A massless particle in the Gaussian well: local-energy bounds for a nonlocal operator

In the continuum in three dimensions (ħ = c = 1), H = |p| + V(r), where |p| = √(−∇²) and V = −10e^(−r²). Bound the lowest level E for ℓ = 0 and ℓ = 1. Gaps are relative to the binding energy.

Bounds are rounded outwards (lower ones down, upper ones up). Gaps come from the printed numbers.

Dividing out r^ℓ turns each sector into the radial problem in D = 3 + 2ℓ dimensions. The kernel of |p| is negative off the diagonal, so Barta's inequality survives: E ≥ inf L, with L = V + (|p|ψ)/ψ, for any positive ψ. Take ψ = z^h Q(z), with z = a²/(a² + r²), h = (D + 1)/2 and a polynomial Q. Since z^h is the Poisson kernel, |p| acts on it by a derivative in a, and further derivatives give |p|z^(h+j) = z^h Tⱼ(z)/a, with T₀ = 2hz − 1 and Tⱼ₊₁ = Tⱼ + [Tⱼ/2 − (1 − z)(hTⱼ + zTⱼ′)]/(h + j). For each number of terms, a is chosen anew and linear programs choose Q, which is rounded to integers, and interval arithmetic proves each infimum. The tables show L at a few radii, the Ritz upper bound from the same functions, and the gap between the two bounds.

For ℓ = 0, D = 3, and the recursion starts with T₀ = −1 + 4z, T₁ = −1/4 − 2z + 6z², T₂ = −1/8 − z/2 − 3z² + 8z³ and T₃ = −5/64 − z/4 − 3z²/4 − 4z³ + 10z⁴.
- a = 0.6 and Q = 1 give L = V + (−5 + 20z)/3 ≥ −5.58, tightest at r ≈ 0.42. This ψ has ⟨|p|⟩ = 5/2 and ⟨V⟩ ≈ −7.5904.
- a = 0.8 and Q = 1 + 10z give L = V + (−35 − 160z + 600z²)/(8Q) ≥ −5.49, tightest at r ≈ 0.31.
- a = 1 and Q = 39 − 158z + 241z² give L = V + (−237 + 2812z − 13368z² + 15424z³)/(8Q) ≥ −5.268, tightest at r ≈ 0.31.
- a = 1 and Q = 9 − 37z + 61z² + 17z³ give L = V + (−557 + 4816z − 26736z² + 26880z³ + 10880z⁴)/(64Q) ≥ −5.261, tightest at r ≈ 0.38.
- a = 1.2 and Q = 68 − 475z + 1807z² − 2617z³ + 1774z⁴ + 837z⁵ give L ≥ −5.24341, tightest at r ≈ 0.35 and 0.79.
terms | L(0.08) | L(0.25) | L(0.5) | L(1) | L(2.5) | lower | upper | gap | lower bound's time
1 | −5.05 | −5.38 | −5.52 | −3.58 | −1.32 | −5.58 | −5.090 | 9.4% | 5 ms
2 | −5.41 | −5.47 | −5.34 | −3.83 | −2.92 | −5.49 | −5.233 | 4.9% | 0.2 s
3 | −5.257 | −5.266 | −5.256 | −5.191 | −0.381 | −5.268 | −5.2393 | 0.55% | 0.2 s
4 | −5.228 | −5.251 | −5.253 | −5.252 | −1.021 | −5.261 | −5.2421 | 0.36% | 0.2 s
6 | −5.24094 | −5.24292 | −5.24265 | −5.23586 | −3.979 | −5.24341 | −5.24228 | 0.022% | 0.3 s
With up to eight terms Ritz reaches −5.24228, which leaves a gap of 0.022% of the binding energy, itself about 5.24.

For ℓ = 1, D = 5, and the recursion starts with T₀ = −1 + 6z, T₁ = −1/6 − 2z + 8z², T₂ = −1/16 − 3z/8 − 3z² + 10z³ and T₃ = −1/32 − 3z/20 − 3z²/5 − 4z³ + 12z⁴.
- a = 0.6 and Q = 1 give L = V + (−5 + 30z)/3 ≥ −3.65, tightest at r ≈ 0.60. This ψ has ⟨|p|⟩ = 25/6 and ⟨V⟩ ≈ −7.3573.
- a = 0.8 and Q = 1 + 7z give L = V + (−65 − 240z + 1680z²)/(24Q) ≥ −3.44, tightest at r ≈ 0.53.
- a = 1 and Q = 4 − 20z + 43z² give L = V + (−161 + 2298z − 13872z² + 20640z³)/(48Q) ≥ −3.27, tightest at r ≈ 0.53.
- a = 1 and Q = 7 − 34z + 65z² − 12z³ give L = V + (−1205 + 20982z − 110352z² + 167520z³ − 34560z⁴)/(240Q) ≥ −3.264, tightest at r ≈ 0.45.
- a = 1.2 and Q = 681 − 5665z + 21592z² − 37097z³ + 32783z⁴ − 3400z⁵ give L ≥ −3.2467, tightest at r ≈ 1.5.
terms | L(0.1) | L(0.3) | L(0.6) | L(1.2) | L(3) | lower | upper | gap | lower bound's time
1 | −1.84 | −2.81 | −3.64 | −2.04 | −1.28 | −3.65 | −3.190 | 14% | 5 ms
2 | −2.89 | −3.21 | −3.41 | −2.10 | −2.09 | −3.44 | −3.239 | 6.2% | 0.2 s
3 | −3.142 | −3.217 | −3.266 | −3.253 | −0.424 | −3.27 | −3.2449 | 0.77% | 0.2 s
4 | −3.214 | −3.250 | −3.254 | −3.140 | −0.047 | −3.264 | −3.2450 | 0.58% | 0.2 s
6 | −3.2410 | −3.2454 | −3.2459 | −3.2339 | −0.615 | −3.2467 | −3.24536 | 0.041% | 0.3 s
With up to eight terms Ritz reaches −3.24536, which leaves a gap of 0.041% of the binding energy, itself about 3.25.

The step from ℓ = 0 to ℓ = 1 is between 1.9955 and 1.9981.